Cluster expansion of a lattice gas on the compressed body-centred tetragonal lattice: how to share the energy among clusters

The infinite compressed body-centred tetragonal lattice consists of the integer points (x, y, z) with all three coordinates even or all odd, with metric R² = 2x² + 2y² + z². Each site has an occupation n = 0 or 1, and H = Σ V nᵢnⱼ + Σ W nᵢnⱼnₖ + Σ Y nᵢnⱼnₖnₗ − Σ μ nᵢ, counting each pair once, with couplings labelled by symmetry class. W acts on every image of the triangle (0,0,0), (1,1,1), (0,0,2) (4 per site). Y acts on every image of the tetrahedron (1,1,−1), (0,0,0), (2,0,0), (1,1,1) (4 per site).

class | R² | example | pairs per site
1 | 4 | (0,0,0) to (0,0,2) | 1
2 | 5 | (0,0,0) to (1,1,1) | 4
3 | 8 | (0,0,0) to (2,0,0) | 2

Bound the ground-state energy per site, E₀, for (V₁, V₂, V₃, W, Y, μ) = (−8, 7, 4, −2, 2, 7), (5, −2, −1, 1, 1, 3) and (8, 3, 2, 1, −3, 15).

With spatial averages θ = ⟨n⟩, P = ⟨nᵢnⱼ⟩, T = ⟨nᵢnⱼnₖ⟩ and U = ⟨nᵢnⱼnₖnₗ⟩, the energy per site is E = V₁P₁ + 4V₂P₂ + 2V₃P₃ + 4WT + 4YU − μθ. If a cluster's energy ε averages to E over its symmetry images, then E₀ ≥ min ε. Equal shares divide each coefficient by the number of such terms in the cluster. Optimized shares, from a linear program, move weight between terms that are congruent under the lattice's symmetries. Consistent marginals also allow differences of congruent products that are not in H, which average to zero too. Every bound is checked exactly on all states. The clusters need not be nested, and a site's letter also stands for its value.

sites | cluster | terms in θ, P₁, P₂, P₃, T, U | states up to symmetry
6 | a (1,1,−1), b (0,0,0), c (2,0,0), d (0,2,0), e (2,2,0), f (1,1,1) | 6, 1, 8, 4, 4, 4 | 18
8 | a (1,−1,−1), b (1,1,−1), c (0,0,0), d (2,0,0), e (1,−1,1), f (1,1,1), g (0,0,2), k (2,0,2) | 8, 4, 12, 4, 8, 4 | 55
11 | a (1,1,−1), b (0,0,0), c (2,0,0), d (0,2,0), e (2,2,0), f (1,1,1), g (0,0,2), k (2,0,2), l (0,2,2), m (2,2,2), o (1,1,3) | 11, 6, 16, 8, 12, 8 | 246
13 | a (0,0,0), b (2,0,0), c (0,2,0), d (2,2,0), e (1,−1,1), f (−1,1,1), g (1,1,1), k (3,1,1), l (1,3,1), m (0,0,2), o (2,0,2), p (0,2,2), r (2,2,2) | 13, 4, 24, 12, 12, 8 | 708

The 6-site cluster can be checked by hand. The table below lists its states up to symmetry, with their sums of the terms in θ, P₁, P₂, P₃, T, U, and their energies.
For (−8, 7, 4, −2, 2, 7), equal shares for (θ, P₁, P₂, P₃, T, U) are (−7/6, −8, 7/2, 2, −2, 2), which gives ε₁ ≥ −31/3. Adding (8/3)(a + f) − (4/3)(b + c + d + e), which averages to 0, gives ε₁′ ≥ −5.
For (5, −2, −1, 1, 1, 3), equal shares are (−1/2, 5, −1, −1/2, 1, 1), which gives ε₂ ≥ −17/2. Adding −4(a + f) + 2(b + c + d + e), which averages to 0, gives ε₂′ ≥ −9/2.
For (8, 3, 2, 1, −3, 15), equal shares are (−5/2, 8, 3/2, 1, 1, −3), which gives ε₃ ≥ −6. Adding −(3/4)(a + f) + (3/8)(b + c + d + e), which averages to 0, gives ε₃′ ≥ −9/2.

abcdef | sums of its terms | 6ε₁ | 2ε₁′ | 2ε₂ | 2ε₂′ | 2ε₃ | 8ε₃′
000000 | 0, 0, 0, 0, 0, 0 | 0 | 0 | 0 | 0 | 0 | 0
000001 | 1, 0, 0, 0, 0, 0 | −7 | 3 | −1 | −9 | −5 | −26
000010 | 1, 0, 0, 0, 0, 0 | −7 | −5 | −1 | 3 | −5 | −17
000011 | 2, 0, 1, 0, 0, 0 | 7 | 5 | −4 | −8 | −7 | −31
000110 | 2, 0, 0, 1, 0, 0 | −2 | −6 | −3 | 5 | −8 | −26
000111 | 3, 0, 2, 1, 0, 0 | 33 | 11 | −8 | −8 | −7 | −28
001100 | 2, 0, 0, 0, 0, 0 | −14 | −10 | −2 | 6 | −10 | −34
001101 | 3, 0, 2, 0, 0, 0 | 21 | 7 | −7 | −7 | −9 | −36
001110 | 3, 0, 0, 2, 0, 0 | 3 | −7 | −5 | 7 | −11 | −35
001111 | 4, 0, 3, 2, 0, 0 | 59 | 17 | −12 | −8 | −7 | −25
011110 | 4, 0, 0, 4, 0, 0 | 20 | −4 | −8 | 8 | −12 | −36
011111 | 5, 0, 4, 4, 0, 0 | 97 | 27 | −17 | −9 | −5 | −14
100001 | 2, 1, 0, 0, 0, 0 | −62 | −10 | 8 | −8 | 6 | 12
100011 | 3, 1, 2, 0, 1, 0 | −39 | −5 | 5 | −7 | 9 | 27
100111 | 4, 1, 4, 1, 2, 1 | 8 | 8 | 3 | −5 | 8 | 26
101101 | 4, 1, 4, 0, 2, 0 | −16 | 0 | 2 | −6 | 12 | 42
101111 | 5, 1, 6, 2, 3, 2 | 55 | 21 | 1 | −3 | 7 | 25
111111 | 6, 1, 8, 4, 4, 4 | 126 | 42 | 0 | 0 | 2 | 8

For (−8, 7, 4, −2, 2, 7), take particles only at (0,0,0), with periods (0,0,2), (2,2,0), (2,−2,0) (4-site cell, space group P4/mmm). Its moments (θ, P₁, P₂, P₃, T, U) are (1/4, 1/4, 0, 0, 0, 0), so E₀ ≤ −15/4. The table gives a lowest state of each cluster under equal shares, and its lower bounds. Gaps, in brackets, are relative to the ordering energy (a uniformly random configuration’s energy minus this one’s), 3 + 15/4 = 27/4. Consistent marginals gain nothing over optimized shares on these clusters. An entry “same” repeats the bound to its left.

sites | lowest state | equal | optimized
6 | 100001 | −31/3 (98%) | −5 (19%)
8 | 00010001 | −15/4 | same
11 | 00110001100 | −172/33 (22%) | −5 (19%)
13 | 1111000001111 | −272/39 (48%) | −15/4

So E₀ = −15/4. On 6 sites equal shares pick 100001, which, averaged over the cluster's symmetries, gives ⟨b⟩ = 0 but ⟨a⟩ = 1, although these are congruent.

For (5, −2, −1, 1, 1, 3), take particles only where z ≡ 0, 1 mod 4 (4-site cell, space group P4/nmm). Its moments are (1/2, 0, 1/4, 1/2, 0, 0), so E₀ ≤ −9/2. Gaps, in brackets, are relative to the ordering energy, −2 + 9/2 = 5/2. Consistent marginals gain nothing over optimized shares on these clusters.

sites | lowest state | equal | optimized
6 | 011111 | −17/2 (160%) | −9/2
8 | 00001111 | −31/6 (27%) | −9/2
11 | 11111011111 | −178/33 (36%) | −9/2
13 | 0000111111111 | −289/39 (116%) | −9/2

So E₀ = −9/2.

For (8, 3, 2, 1, −3, 15), take particles only where x + y + z ≡ 0, 1 mod 4 (4-site cell, space group I4₁/amd). Its moments are (1/2, 0, 1/4, 0, 0, 0), so E₀ ≤ −9/2. Gaps, in brackets, are relative to the ordering energy, −7/4 + 9/2 = 11/4. Consistent marginals gain nothing over optimized shares on these clusters.

sites | lowest state | equal | optimized
6 | 011110 | −6 (55%) | −9/2
8 | 11000011 | −11/2 (36%) | −9/2
11 | 00110010010 | −60/11 (35%) | −9/2
13 | 0110110111001 | −68/13 (27%) | −9/2

So E₀ = −9/2.

The linear programs for the two largest clusters took 0.1 s on 11 sites and 0.3 s on 13 sites.